H₂⁺ at a bond length of 1 in a spheroidal cavity, lowest σu state: a lower bound from the local energy, built term by term

An electron moves around two fixed nuclei on the z axis: A, of charge 1, at z = −0.5, and B, of charge 1, at z = 0.5. Its distances are a from A and b from B. A hard wall confines it to a + b ≤ 1.5. E is the lowest level with angular momentum 0 about the z axis that is odd in z. In atomic units, without the constant Coulomb energy between A and B,
  H = −∇²/2 + V, with V = −1/a − 1/b.
A large variational calculation gives E ≈ 18.0151 (computed). The task is to prove a lower bound without a basis set.

The configurations are |a − b| ≤ 1 ≤ a + b ≤ 1.5. Let c = (a² + b² − 1)/(2ab), the cosine of the angle between the directions to A and B. Also z = (a² − b²)/2. The lowest state is unique and has no nodes beyond those that its symmetry forces, so it is χ times a function of a and b that is symmetric in a and b, where χ = z. As ∇²χ = 0, ∇²(χf) = χΔf, where Δf = ∇²f + 2∇χ·∇f/χ. Then
  |∇a|² = 1, |∇b|² = 1, ∇a·∇b = c, Δa = 1/(az) + 4/a, Δb = 4/b − 1/(bz).

The local energy of φ = χ exp(−S) is
  W = Hφ/φ = V + ΔS/2 − |∇S|²/2.
For any state ψ of this form, integration by parts gives ⟨ψ|H − W|ψ⟩ = ∫|∇ψ − ψ∇φ/φ|²/2 ≥ 0, so E ≥ inf W (Barta's inequality). Here S must be finite inside the region. It may have cusps, but no kink across a surface, which would add a delta function to W. W is concave in the coefficients of S, so optimizing them is a convex problem with one constraint for each configuration, and only a few constraints are active. Adding a multiple of f to S changes W at the rate Δf/2 − ∇S·∇f. It can raise the best bound by at most its coefficient times the sum of these rates, weighted by the active constraints' Lagrange multipliers. Limits are for ε → 0⁺. Where W diverges, the constraint is that its leading coefficient is not negative, and the rates are those of that coefficient. The rates use the printed coefficients. Multipliers and optimized values are only computed. The multipliers add up to 1, apart from those where W diverges, and negligible ones are left out. “Proved” means that W ≥ the bound, with its denominators cleared, was verified rigorously for all configurations by Bernstein subdivision. Proved bounds are rounded down, and the gaps and their percentages come from the bounds and E as printed.

Start with S = α(a + b) + β ln(1.5 − a − b), for which
  W = α/(2az) − α/(2bz) + (2α − 1)/a + (2α − 1)/b − β/(2az(1.5 − a − b)) + β/(2bz(1.5 − a − b)) − 2β/(a(1.5 − a − b)) − 2β/(b(1.5 − a − b)) − β/(1.5 − a − b)² − βc/(1.5 − a − b)² − (α − β/(1.5 − a − b))² − c(α − β/(1.5 − a − b))².
With β = −1 and α = 1.5, E ≥ 10 is proved, which leaves a gap of 8.0 to the computed E.
At the optimum, the active constraints are:
  (1) a = 0.58, b = 0.58 (in the midplane): multiplier 1
  (2) a = 1.25 − ε, b = 0.25 − ε (at the wall, on the axis, on the side of B): ε²W → −β²/2 − β/2, multiplier 8

Each new term comes from a scan of simple ones, with constants sized from the variational wave function. Every candidate in turn is added, with all the coefficients roughly optimized, and one is picked by how much of the gap it closes, with a penalty for a long Δf. The other candidates shown are sampled afterwards, favouring those that gain, but leaving out any that beat it or nearly tie. Pairs of the candidates shown are tried too, though some may be skipped. A pair is kept only if it looks clearly better than those tried that include the term picked and have no tiny coefficient. The search also tries dropping a term that it added earlier, or changing any constant in it. These tries are reported only when they are adopted.

Round 1. About 30 candidates are tried for a term γf, including these:
  f = (a − b)², Δf = 2a/(bz) − 2b/(az) + 20 − 8a/b − 8b/a − 4c.
  f = ln(3 + a² + b²), Δf = 4(16 + 3a² + 3b²)/(3 + a² + b²)².
  f = a² + b², Δf = 20.
  f = ab/(a + b), Δf = −2(1 − 2a² + 2ab − 2b²)/(ab(a + b)).
  f = (a − b)⁶, Δf = 6(7 − 9a² + 18ab − 9b²)(a − b)⁴/(ab).
One more from the sample is left out, because its weighted sum of rates is unreliable.
With all the coefficients optimized again:
  f | rates at (1), (2) | weighted sum | best γ | bound
  (a − b)² | 8.9, 0 | 8.9 | 0.80 | 16.5
  ln(3 + a² + b²) | 1.2, 0 | 1.2 | 6.2 | 16.9
  a² + b² | 4.7, 0 | 4.7 | 1.6 | 17.1
  ab/(a + b) | −2.0, 0 | −2 | −3.1 | 15.7
  (a − b)⁶ | 0, 0 | 0 | no gain (meaning under about 1% of what is left to gain)
Keep a² + b², so that S = α(a + b) + β ln(1.5 − a − b) + γ(a² + b²).
With γ = 1.6, β = −0.97 and α = −0.46, E ≥ 17.07 is proved, which leaves a gap of 0.95.
At the optimum, the active constraints are:
  (1) a = 0.81, b = 0.19 (between A and B, on the side of B): multiplier 0.61
  (2) a = 0.97, b = 0.35 (on the side of B): multiplier 0.39
Constraint (1) lies on a = 0.5 + 0.5ℓ, b = 0.5 − 0.5ℓ for some ℓ, where
  W = 10γ + 2(α − 2β)/(ℓ(1 + ℓ)) + 2(2α − 4β − 1)/(1 + ℓ) + 2(2β − α)/(ℓ(1 − ℓ)) + 2(2α − 4β − 1)/(1 − ℓ) − (γ(1 + ℓ) − γ(1 − ℓ))²/2.

Round 2. About 25 candidates are tried for a term δf, including these:
  f = (a − b)⁴, Δf = 4(5 − 7a² + 14ab − 7b²)(a − b)²/(ab).
  f = (a − b)⁶.
  f = ln(0.3 + a + b), Δf = 1/(az(0.3 + a + b)) − 1/(bz(0.3 + a + b)) + 4/(a(0.3 + a + b)) + 4/(b(0.3 + a + b)) − 2(1 + c)/(0.3 + a + b)².
  f = ln(0.3 + a² + b²), Δf = 200(5 + 6a² + 6b²)/(3 + 10a² + 10b²)².
  f = ln(1 + a² + b²), Δf = 12(2 + a² + b²)/(1 + a² + b²)².
  f = ln(0.1 + a²) + ln(0.1 + b²), Δf = 2/(z(0.1 + a²)) + 10/(0.1 + a²) − 4a²/(0.1 + a²)² − 2/(z(0.1 + b²)) + 10/(0.1 + b²) − 4b²/(0.1 + b²)².
With all the coefficients optimized again:
  f | rates at (1), (2) | weighted sum | best δ | bound
  (a − b)⁴ | 7.8, 3.5 | 6.1 | 0.095 | 17.63
  (a − b)⁶ | 8.0, 3.6 | 6.3 | 0.067 | 17.52
  ln(0.3 + a + b) | 5.0, −6.5 | 0.52 | 0.94 | 17.42
  ln(0.3 + a² + b²) | 6.8, −9.6 | 0.40 | 0.093 | 17.13
  ln(1 + a² + b²) | 4.2, −6.1 | 0.18 | 0.23 | 17.13
  ln(0.1 + a²) + ln(0.1 + b²) | 19.0, −25.5 | 1.6 | 0.11 | 17.23
Some of their pairs, including the one that looked best, as δf + ηg:
  f | g | best δ, η | bound
  (a − b)⁶ | ln(0.3 + a + b) | 0.066, 0.85 | 17.82
  (a − b)⁴ | (a − b)⁶ | 0.073, 0.026 | 17.70
  (a − b)⁶ | ln(1 + a² + b²) | 0.068, 0.21 | 17.53
  (a − b)⁴ | ln(0.1 + a²) + ln(0.1 + b²) | 0.10, −0.013 | 17.64
Keep (a − b)⁶ and ln(0.3 + a + b), so that S = α(a + b) + β ln(1.5 − a − b) + γ(a² + b²) + δ(a − b)⁶ + η ln(0.3 + a + b).
With η = 0.84, δ = 0.066, γ = 1.69, β = −1 and α = −1.247, E ≥ 17.814 is proved, which leaves a gap of 0.20.
At the optimum, the active constraints are:
  (1) a = 0.92, b = 0.31 (on the side of B): multiplier 0.5
  (2) a = 0.8, b = 0.2 (between A and B, on the side of B): multiplier 0.39
  (3) a = 1.12, b = 0.12 (on the axis, on the side of B): multiplier 0.11
  (4) a = 0.75 − ε, b = 0.75 − ε (at the wall, in the midplane): ε²W → −5β²/18 − 5β/18, multiplier 18

Round 3. About 18 candidates are tried for a term ζf, including these:
  f = ln(0.5 + ab), Δf = −2(3 − 5a² + 4ab − 5b² − 6a³b − 6ab³)/(ab(1 + 2ab)²).
  f = (a − b)⁴.
  f = ln(0.2 + a) + ln(0.2 + b), Δf = 1/(az(0.2 + a)) + 4/(a(0.2 + a)) − 1/(0.2 + a)² − 1/(bz(0.2 + b)) + 4/(b(0.2 + b)) − 1/(0.2 + b)².
  f = ln(1 + (a − b)²), Δf = 2(3 − 4a² + 8ab − 4b² − 3a⁴ + 12a³b − 18a²b² + 12ab³ − 3b⁴)/(ab(1 + a² − 2ab + b²)²).
  f = ln(0.5 + a) + ln(0.5 + b), Δf = 1/(az(0.5 + a)) + 4/(a(0.5 + a)) − 1/(0.5 + a)² − 1/(bz(0.5 + b)) + 4/(b(0.5 + b)) − 1/(0.5 + b)².
  f = ln(1 + a² + b²).
The rates are left out, because not all their weighted sums are reliable.
With all the coefficients optimized again:
  f | best ζ | bound
  ln(0.5 + ab) | no gain
  (a − b)⁴ | 0.070 | 17.919
  ln(0.2 + a) + ln(0.2 + b) | no gain
  ln(1 + (a − b)²) | −0.18 | 17.959
  ln(0.5 + a) + ln(0.5 + b) | no gain
  ln(1 + a² + b²) | −0.088 | 17.821
Keep ln(1 + (a − b)²), so that S = α(a + b) + β ln(1.5 − a − b) + γ(a² + b²) + δ(a − b)⁶ + η ln(0.3 + a + b) + ζ ln(1 + (a − b)²).
With ζ = −0.177, η = 1.34, δ = 0.05, γ = 1.957, β = −1 and α = −1.903, E ≥ 17.955 is proved, which leaves a gap of 0.060.

So far, S = −1.903(a + b) − ln(1.5 − a − b) + 1.957(a² + b²) + 0.05(a − b)⁶ + 1.34 ln(0.3 + a + b) − 0.177 ln(1 + (a − b)²)
gives E ≥ 17.955. The gap is 0.75% of the first one. Optimized, all the terms give 17.959, and leaving out one that was added earlier would give:
  without a² + b²: 16.92
  without (a − b)⁶: 17.76
  without ln(0.3 + a + b): 17.61

The search went further. Those steps are left out, as each gained little or was not proved, but they did lead to a better bound. The best one proved is E ≥ 17.962, which leaves a gap of 0.053, and comes from
  S = −1.973(a + b) − ln(1.5 − a − b) + 1.9813(a² + b²) + 0.0482(a − b)⁶ + 1.4 ln(0.3 + a + b) − 0.196 ln(1 + (a − b)²) + 0.001 ln(0.1 + (a − b)²).